Is the CCSD density matrix that of any state? Cyclic CH₄OSi with Si–H at 2.1 Å, (6e, 6o)

The model geometry is Cs, with these bond lengths in Å: C–O 1.45; Si–C 1.82; Si–O 1.69; C–H1, C–H2 1.09; Si–H3, Si–H4 1.48. Angles: H1–C–Si 122°, H3–Si–C 122°. Dihedrals: O–C–Si–H3 −99°, H1–C–Si–O −101°. From there Si–H3 and Si–H4 are set to 2.1 Å, the pieces moving rigidly. H is the Coulomb Hamiltonian of 6 electrons in the 6 natural orbitals of a ¹A′ CASSCF/cc-pVDZ solution, with 13 inner orbitals (10 a′, 3 a″) kept full. This finite model is defined by its integrals in double precision, and its lower bounds say nothing about the continuum.

Orbitals (Cs labels; main atomic weights):
1 (a′): σ(C–O); O 2p 60%, C 2p 30%
2 (a′): σ(Si–H); H3/H4 1s 40%, Si 3s 30%
3 (a″): σ(Si–H); H3/H4 1s 66%, Si 3p 32%
4 (a′): σ*(Si–H); H3/H4 1s 59%, Si 3s 25%
5 (a″): σ*(Si–H); Si 3p 56%, H3/H4 1s 34%
6 (a′): σ*(C–O); C 2p 45%, O 2p 30%

The determinant Φ with occupations |222000⟩ lies at −403.8098 hartree. E is H's lowest singlet eigenvalue, in millihartree (mEh) from there, and −E will be called the correlation energy. Which positivity conditions do the CCSD moments break, and does that take the CCSD energy below E?

Energy bounds are rounded outwards (lower ones down, upper ones up), and the Hartree–Fock, MP2, CCSD and CCSD(T) energies towards E. The bounds' gaps, and the percentages that follow, come from the printed numbers.

⟨H⟩ is linear in the one- and two-electron density matrices (the moments), so its minimum under conditions that every state obeys is a lower bound, here certified in interval arithmetic. The minimizing moments are called the optimum. With annihilators a, occupations n = a†a and their total N, ⟨B†B⟩ ≥ 0 for any linear combination B of monomials aa (D), a†a† (Q) or a†a (G). For aaa (T1) or a†aa (T2), the three-electron terms cancel in ⟨B†B + BB†⟩ ≥ 0. The moments are spin-invariant, and obey the sum rules ⟨X(N − 6)⟩ = ⟨XS_z⟩ = 0 for X = 1 or a†a.

Full CI (95 ¹A′ functions) gives a state Ψ with the leading weights |222000⟩ 0.893, |220200⟩ 0.038, |211110⟩ 0.035, |022002⟩ 0.012, |202200⟩ 0.010, |220020⟩ 0.0050. Ψ proves E ≤ −86.618 and is numerically exact, so a lower bound's gap to that is its own slack. MP2, CCSD (iterated from the CISD amplitudes) and CCSD(T) are floating-point values for the same H, on the restricted Hartree–Fock solution that Φ relaxes to. Its HOMO–LUMO gap is 0.49 hartree. In mEh from Φ, it lies at −0.207, MP2 at −49.550, CCSD at −86.149 and CCSD(T) at −86.456.

The CCSD moments are symmetrized matrix elements between its left (Λ) and right states. They obey the sum rules and give its energy, but since the two states differ, squares need not be positive. Like the optima, they are uncertified. In this selection, n with no arrow counts both spins, and S is an orbital's spin.
rounded mean of | Ψ | CCSD | DQG+T1+T2 | DQG
n₁ | 1.973 | 1.973 | 1.973 | 1.973
n₂ | 1.934 | 1.935 | 1.934 | 1.932
n₃ | 1.874 | 1.876 | 1.874 | 1.872
n₄ | 0.137 | 0.135 | 0.137 | 0.138
n₅ | 0.055 | 0.054 | 0.055 | 0.057
n₆ | 0.027 | 0.027 | 0.027 | 0.027
a†₄↑a†₄↓a₃↓a₃↑ | −0.189 | −0.189 | −0.189 | −0.195
a†₆↑a†₆↓a₁↓a₁↑ | −0.113 | −0.113 | −0.113 | −0.113
a†₄↑a†₄↓a₂↓a₂↑ | −0.100 | −0.098 | −0.100 | −0.104
S₄·S₅ | −0.025 | −0.026 | −0.025 | −0.020
S₂·S₃ | −0.025 | −0.026 | −0.025 | −0.019

An eigenvalue is the least value of a condition's mean square over B with coefficients of norm 1. For the CCSD moments:
condition | eigenvalue | its operator B
D | −0.00029 | 1.00 a₅↓a₅↑ + …
Q | −0.00020 | 0.98 a†₂↑a†₂↓ − 0.10 a†₁↑a†₂↓ + 0.10 a†₁↓a†₂↑ + …
G | −0.00033 | 0.69 a†₂↑a₅↑ + 0.69 a†₂↓a₅↓ − 0.12 a†₃↑a₄↑ − 0.12 a†₃↓a₄↓ + …
T1 | −0.00003 | 0.79 a₄↓a₄↑a₂↑ − 0.56 a₅↓a₅↑a₂↑ + 0.13 a₃↓a₃↑a₂↑ − 0.11 a₄↓a₄↑a₁↑ − 0.11 a₄↑a₃↓a₃↑ + …
T2 | −0.00096 | 0.49 n₅↑a₃↑ + 0.45 n₅↓a₃↑ − 0.30 a†₅↓a₄↓a₂↑ − 0.27 a†₃↓a₂↓a₂↑ + 0.27 n₄↓a₃↑ + …

CCSD violates D, for example on orbitals 2, 3 [σ(Si–H)] and 5 [σ*(Si–H)]. Take B₁ = a₂↓a₂↑, B₂ = a₃↓a₃↑ and B₃ = a₅↓a₅↑.
rounded mean of | Ψ | CCSD
B₁†B₁ = n₂↑n₂↓ | 0.94860 | 0.94909
B₂†B₂ = n₃↑n₃↓ | 0.91891 | 0.91964
B₃†B₃ = n₅↑n₅↓ | 0.00968 | 0.00890
B₁†B₂ = a†₂↑a†₂↓a₃↓a₃↑ | 0.02385 | 0.02438
B₁†B₃ = a†₂↑a†₂↓a₅↓a₅↑ | −0.05911 | −0.06230
B₂†B₃ = a†₃↑a†₃↓a₅↓a₅↑ | −0.07132 | −0.06966
For B = B₁ + B₂ + 14B₃, the last column gives ⟨B†B⟩ = 0.94909 + 0.91964 + 196×0.00890 + 2×0.02438 − 28×0.06230 − 28×0.06966 = −0.03299, against 0.16045 in Ψ.

CCSD violates Q, for example on orbitals 2 [σ(Si–H)] and 4, 5 [σ*(Si–H)]. Take B₁ = a†₅↑a†₅↓, B₂ = a†₄↑a†₄↓ and B₃ = a†₂↑a†₂↓.
rounded mean of | Ψ | CCSD
B₁†B₁ = (1−n₅↑)(1−n₅↓) = 1 − n₅↑ − n₅↓ + n₅↑n₅↓ | 0.95442 | 0.95478
B₂†B₂ = (1−n₄↑)(1−n₄↓) = 1 − n₄↑ − n₄↓ + n₄↑n₄↓ | 0.91351 | 0.91436
B₃†B₃ = (1−n₂↑)(1−n₂↓) = 1 − n₂↑ − n₂↓ + n₂↑n₂↓ | 0.01492 | 0.01404
B₁†B₂ = a₅↓a₅↑a†₄↑a†₄↓ = a†₄↑a†₄↓a₅↓a₅↑ | 0.01954 | 0.02035
B₁†B₃ = a₅↓a₅↑a†₂↑a†₂↓ = a†₂↑a†₂↓a₅↓a₅↑ | −0.05911 | −0.06230
B₂†B₃ = a₄↓a₄↑a†₂↑a†₂↓ = a†₂↑a†₂↓a₄↓a₄↑ | −0.09951 | −0.09773
For B = 2B₁ + 3B₂ + 28B₃, the last column gives ⟨B†B⟩ = 4×0.95478 + 9×0.91436 + 784×0.01404 + 12×0.02035 − 112×0.06230 − 168×0.09773 = −0.09632, against 0.63303 in Ψ.

CCSD violates G, for example on orbitals 2, 3 [σ(Si–H)] and 4, 5 [σ*(Si–H)]. Take B₁ = a†₅↑a₃↓, B₂ = a†₄↑a₂↓ and B₃ = a†₃↑a₅↓.
rounded mean of | Ψ | CCSD
B₁†B₁ = n₃↓(1−n₅↑) = n₃↓ − n₃↓n₅↑ | 0.92250 | 0.92246
B₂†B₂ = n₂↓(1−n₄↑) = n₂↓ − n₂↓n₄↑ | 0.91691 | 0.91700
B₃†B₃ = (1−n₃↑)n₅↓ = n₅↓ − n₃↑n₅↓ | 0.01326 | 0.01172
B₁†B₂ = a†₃↓a₅↑a†₄↑a₂↓ = −a†₃↓a†₄↑a₅↑a₂↓ | −0.01406 | −0.01408
B₁†B₃ = a†₃↓a₅↑a†₃↑a₅↓ = −a†₃↑a†₃↓a₅↓a₅↑ | 0.07132 | 0.06966
B₂†B₃ = a†₂↓a₄↑a†₃↑a₅↓ = a†₂↓a†₃↑a₅↓a₄↑ | −0.08032 | −0.07915
For B = B₁ − B₂ − 13B₃, the last column gives ⟨B†B⟩ = 0.92246 + 0.91700 + 169×0.01172 + 2×0.01408 − 26×0.06966 − 26×0.07915 = −0.02076, against 0.16583 in Ψ.

CCSD violates T1, for example on orbitals 1 [σ(C–O)], 2, 3 [σ(Si–H)] and 4, 5 [σ*(Si–H)]. Take B₁ = a₅↑a₄↓a₄↑, B₂ = a₅↑a₃↓a₃↑, B₃ = a₄↑a₃↑a₂↓ and B₄ = a₄↑a₃↑a₁↓ (braces are anticommutators).
rounded mean of | Ψ | CCSD
{B₁†, B₁} = n₄↑n₄↓n₅↑ + (1−n₄↑)(1−n₄↓)(1−n₅↑) = 1 − n₄↑ − n₄↓ − n₅↑ + n₄↑n₄↓ + n₄↑n₅↑ + n₄↓n₅↑ | 0.906905 | 0.905456
{B₂†, B₂} = n₃↑n₃↓n₅↑ + (1−n₃↑)(1−n₃↓)(1−n₅↑) | 0.041569 | 0.042815
{B₃†, B₃} = n₂↓n₃↑n₄↑ + (1−n₂↓)(1−n₃↑)(1−n₄↑) | 0.021572 | 0.021907
{B₄†, B₄} = n₁↓n₃↑n₄↑ + (1−n₁↓)(1−n₃↑)(1−n₄↑) | 0.021214 | 0.021303
{B₁†, B₂} = [n₅↑ + (1−n₅↑)]a†₄↑a†₄↓a₃↓a₃↑ = a†₄↑a†₄↓a₃↓a₃↑ | −0.188808 | −0.189120
{B₁†, B₃} = [n₄↑ + (1−n₄↑)]a†₄↓a†₅↑a₃↑a₂↓ = a†₄↓a†₅↑a₃↑a₂↓ | 0.102133 | 0.101396
{B₁†, B₄} = [n₄↑ + (1−n₄↑)]a†₄↓a†₅↑a₃↑a₁↓ = a†₄↓a†₅↑a₃↑a₁↓ | −0.006849 | −0.006838
{B₂†, B₃} = −[n₃↑ + (1−n₃↑)]a†₃↓a†₅↑a₄↑a₂↓ = −a†₃↓a†₅↑a₄↑a₂↓ | −0.025953 | −0.027076
{B₂†, B₄} = −[n₃↑ + (1−n₃↑)]a†₃↓a†₅↑a₄↑a₁↓ = −a†₃↓a†₅↑a₄↑a₁↓ | 0.001924 | 0.001971
{B₃†, B₄} = [n₃↑n₄↑ − (1−n₃↑)(1−n₄↑)]a†₂↓a₁↓ = −(1 − n₃↑ − n₄↑)a†₂↓a₁↓ | −0.000137 | −0.000142
For B = 3B₁ + 21B₂ + 12B₃ − B₄, the last column gives ⟨B†B + BB†⟩ = 9×0.905456 + 441×0.042815 + 144×0.021907 + 0.021303 − 126×0.189120 + 72×0.101396 + 6×0.006838 − 504×0.027076 − 42×0.001971 + 24×0.000142 = −0.006828, against 0.068686 in Ψ.

CCSD violates T2, for example on orbitals 3 [σ(Si–H)] and 4, 5 [σ*(Si–H)]. Take B₁ = a†₃↓a₅↑a₄↑, B₂ = a†₄↓a₅↑a₃↑ and B₃ = a†₅↓a₄↑a₃↑.
rounded mean of | Ψ | CCSD
{B₁†, B₁} = (1−n₃↓)n₄↑n₅↑ + n₃↓(1−n₄↑)(1−n₅↑) = n₃↓ − n₃↓n₄↑ − n₃↓n₅↑ + n₄↑n₅↑ | 0.906932 | 0.905460
{B₂†, B₂} = n₃↑(1−n₄↓)n₅↑ + (1−n₃↑)n₄↓(1−n₅↑) | 0.041564 | 0.042813
{B₃†, B₃} = n₃↑n₄↑(1−n₅↓) + (1−n₃↑)(1−n₄↑)n₅↓ | 0.015604 | 0.015409
{B₁†, B₂} = −[n₅↑ + (1−n₅↑)]a†₄↑a†₄↓a₃↓a₃↑ = −a†₄↑a†₄↓a₃↓a₃↑ | 0.188808 | 0.189120
{B₁†, B₃} = [n₄↑ + (1−n₄↑)]a†₅↑a†₅↓a₃↓a₃↑ = a†₅↑a†₅↓a₃↓a₃↑ | −0.071317 | −0.069656
{B₂†, B₃} = −[n₃↑ + (1−n₃↑)]a†₅↑a†₅↓a₄↓a₄↑ = −a†₅↑a†₅↓a₄↓a₄↑ | −0.019539 | −0.020353
For B = 2B₁ − 12B₂ − 7B₃, the last column gives ⟨B†B + BB†⟩ = 4×0.905460 + 144×0.042813 + 49×0.015409 − 48×0.189120 + 28×0.069656 − 168×0.020353 = −0.004743, against 0.029080 in Ψ.

The lower bounds L are:
conditions | L | gap over −E | seconds
DQ | −121.102 | 40% | 0.1
DQG | −87.753 | 1.3% | 0.2
DQG+T1 | −86.722 | 0.12% | 0.3
DQG+T1+T2 | −86.623 | 0.0058% | 1
Each comes with an identity ⟨H⟩ − L = a sum of squares, which holds for any moments that obey the sum rules. Split by condition, the certificates found give, in mEh:
certificate | moments | D | Q | G | T1 | T2 | rounding | ⟨H⟩ − L
DQ | Ψ | 19.546 | 14.937 | – | – | – | 0.001 | 34.484
DQ | CCSD | 19.759 | 15.195 | – | – | – | −0.001 | 34.953
DQG | Ψ | 0.161 | 0.121 | 0.852 | – | – | 0.001 | 1.135
DQG | CCSD | 0.199 | 0.134 | 1.272 | – | – | −0.001 | 1.604
DQG+T1 | Ψ | 0.012 | 0.010 | 0.022 | 0.060 | – | 0.000 | 0.104
DQG+T1 | CCSD | 0.182 | 0.058 | 0.116 | 0.217 | – | 0.000 | 0.573
DQG+T1+T2 | Ψ | 0.000 | 0.000 | 0.000 | 0.000 | 0.003 | 0.002 | 0.005
DQG+T1+T2 | CCSD | 0.004 | 0.004 | 0.002 | 0.003 | 0.462 | −0.001 | 0.474

CCSD is at least 0.469 mEh above E (about 0.54% of −E), although no state has its moments. CCSD(T) is at least 0.162 mEh above E (about 0.19% of −E). MP2 is at least 37.068 mEh above E (about 43% of −E).